The transverse-field Ising model on a polyhedron of 4 triangles and 8 quadrilaterals, at Γ = 4

With Pauli matrices on 12 sites, H = C − Γ Σ Xᵢ and C = Σ J ZᵢZⱼ over 22 bonds:
J = 1 on the path 1–2–…–12, 1–4, 1–8, 2–4, 2–7, 3–6, 5–8, 5–10, 6–11, 7–12, 9–11, 9–12
Bound the lowest energy E₀.

Bounds are rounded outwards (lower ones down, upper ones up), and the values g(b) are rounded down before they are summed. Errors come from the printed bounds.

C is least, −18, in 2 configurations, such as {1,3,5,7,9,11} down, which frustrates 2–4, 9–11. So −18 − 12×4 = −66 ≤ E₀ ≤ −48, the energy with every X = 1. Give each site half of its bonds' energy, of size at most ½Σ|J|. Xᵢ anticommutes with that, so E₀ ≥ −4×√(4² + 1.5²) − 8×√(4² + 2²) ≥ −52.866.

No off-diagonal element is positive, so E₀ ≥ min Hψ/ψ over configurations, for any ψ > 0 (Barta). Take ψ = r^(C/2) with r = 0.8893. If flipping site i raises C by 2bᵢ, then Hψ/ψ = Σ g(bᵢ) with g(b) = −b/2 − 4×0.8893ᵇ, which is at least −4.502 at b = 4, −4.314 at 3, −4.164 at 2, −4.058 at 1, −4 at 0, −3.998 at −1, −4.058 at −2, −4.188 at −3, −4.396 at −4. The worst configuration at each value of C:
C | configurations | down spins of the worst | Hψ/ψ
−18 | 2 | {1,3,5,7,9,11} | 4g(4) + 4g(3) + 4g(2) ≥ −51.92
−14 | 8 | {1,3,5,7,9} | 4g(4) + 2g(3) + 3g(2) + 2g(1) + g(−2) ≥ −51.302
−12 | 24 | {2,4,6,8,10} | 3g(4) + 3g(3) + 3g(2) + 2g(0) + g(−3) ≥ −51.128
−10 | 40 | {1,3,5,9,11} | g(4) + 3g(3) + 5g(2) + g(1) + g(0) + g(−4) ≥ −50.718
−8 | 152 | {1,5,7,9} | 4g(4) + g(3) + 2g(1) + 3g(0) + g(−2) + g(−3) ≥ −50.684
−6 | 352 | {1,3,5,7} | 2g(4) + 2g(3) + 4g(2) + 2g(−1) + 2g(−4) ≥ −51.076
−4 | 496 | {2,4,6,10} | g(4) + 2g(3) + 3g(2) + g(1) + 2g(0) + g(−2) + g(−3) + g(−4) ≥ −50.322
−2 | 626 | {1,2,3,5,7} | 2g(4) + 3g(2) + 2g(1) + 2g(−1) + g(−2) + 2g(−4) ≥ −50.458
0 | 760 | {1,5,7} | 2g(4) + g(3) + g(2) + 3g(0) + 2g(−1) + g(−3) + 2g(−4) ≥ −50.458
2 | 664 | {1,3,5} | g(4) + 2g(3) + g(2) + 3g(0) + g(−1) + g(−3) + 3g(−4) ≥ −50.668
4 | 408 | {1,2,5} | g(4) + 2g(2) + g(1) + g(0) + 2g(−1) + 2g(−2) + g(−3) + 2g(−4) ≥ −49.98
6 | 270 | {2,6} | 2g(4) + g(1) + g(0) + g(−1) + 3g(−2) + 2g(−3) + 2g(−4) ≥ −50.402
8 | 168 | {1,5} | g(4) + g(3) + 2g(0) + g(−1) + 2g(−2) + 2g(−3) + 3g(−4) ≥ −50.494
10 | 64 | {1,3} | 2g(3) + 2g(0) + 2g(−2) + 2g(−3) + 4g(−4) ≥ −50.704
12 | 32 | {1,2} | g(2) + g(1) + g(0) + g(−1) + 2g(−2) + 2g(−3) + 4g(−4) ≥ −50.296
14 | 20 | {2} | g(4) + 2g(−1) + 2g(−2) + 2g(−3) + 5g(−4) ≥ −50.97
16 | 8 | {1} | g(3) + 3g(−2) + 3g(−3) + 5g(−4) ≥ −51.032
22 | 2 | {} | 4g(−3) + 8g(−4) ≥ −51.92
So Barta's bound is E₀ ≥ −51.92.

The eigenvector certifies −49.35433 ≤ E₀ ≤ −49.35432. It has mean X ≈ 0.97, and weight ≈ 0.0056 on the 2 minima of C. Optimized Barta and Rayleigh bounds, with sizes counted after symmetry, and errors from that upper end relative to the 1.35432 that it gains below −48:
  log ψ ∝ C (1 parameter): −51.914 (189%) and −49.329 (1.9%)
  a weight per bond (5 parameters): −51.094 (128%) and −49.333 (1.6%)
  + ZᵢZⱼ at distance 2 (11 parameters, 0.1 s): −49.648 (22%) and −49.35348 (0.062%)
  + all ZᵢZⱼ (15 parameters, 0.1 s): −49.475 (8.9%) and −49.35422 (<0.01%)
  + any function of each bᵢ (20 parameters, 0.1 s): −49.391 (2.7%) and −49.35430 (<0.01%)
Minimizing ⟨H⟩ subject only to ⟨O†O⟩ ≥ 0 needs no enumeration. It gives −49.388 (2.5%; 48 moments) with O spanned by 1 and single Paulis, −49.388 (2.5%; 110 moments) with bond ZZ too and −49.35506 (0.055%; 734 moments, 1 s) with all bond strings.

The two simple lower bounds at other fields, each retuned, with wC shared out among the sites and the rest bounded by C's minimum:
Γ | w | anticommutation ≥ | r | Barta ≥ | E₀ ≤
0.25 | 0.2 | −19.74 | 0.5 | −18.44 | −18.13
1 | 0.8 | −24.95 | 0.703 | −22.35 | −20.18
3 | 1 | −42.27 | 0.859 | −41.02 | −37.84
10 | 1 | −122.04 | 0.9522 | −121.69 | −120.53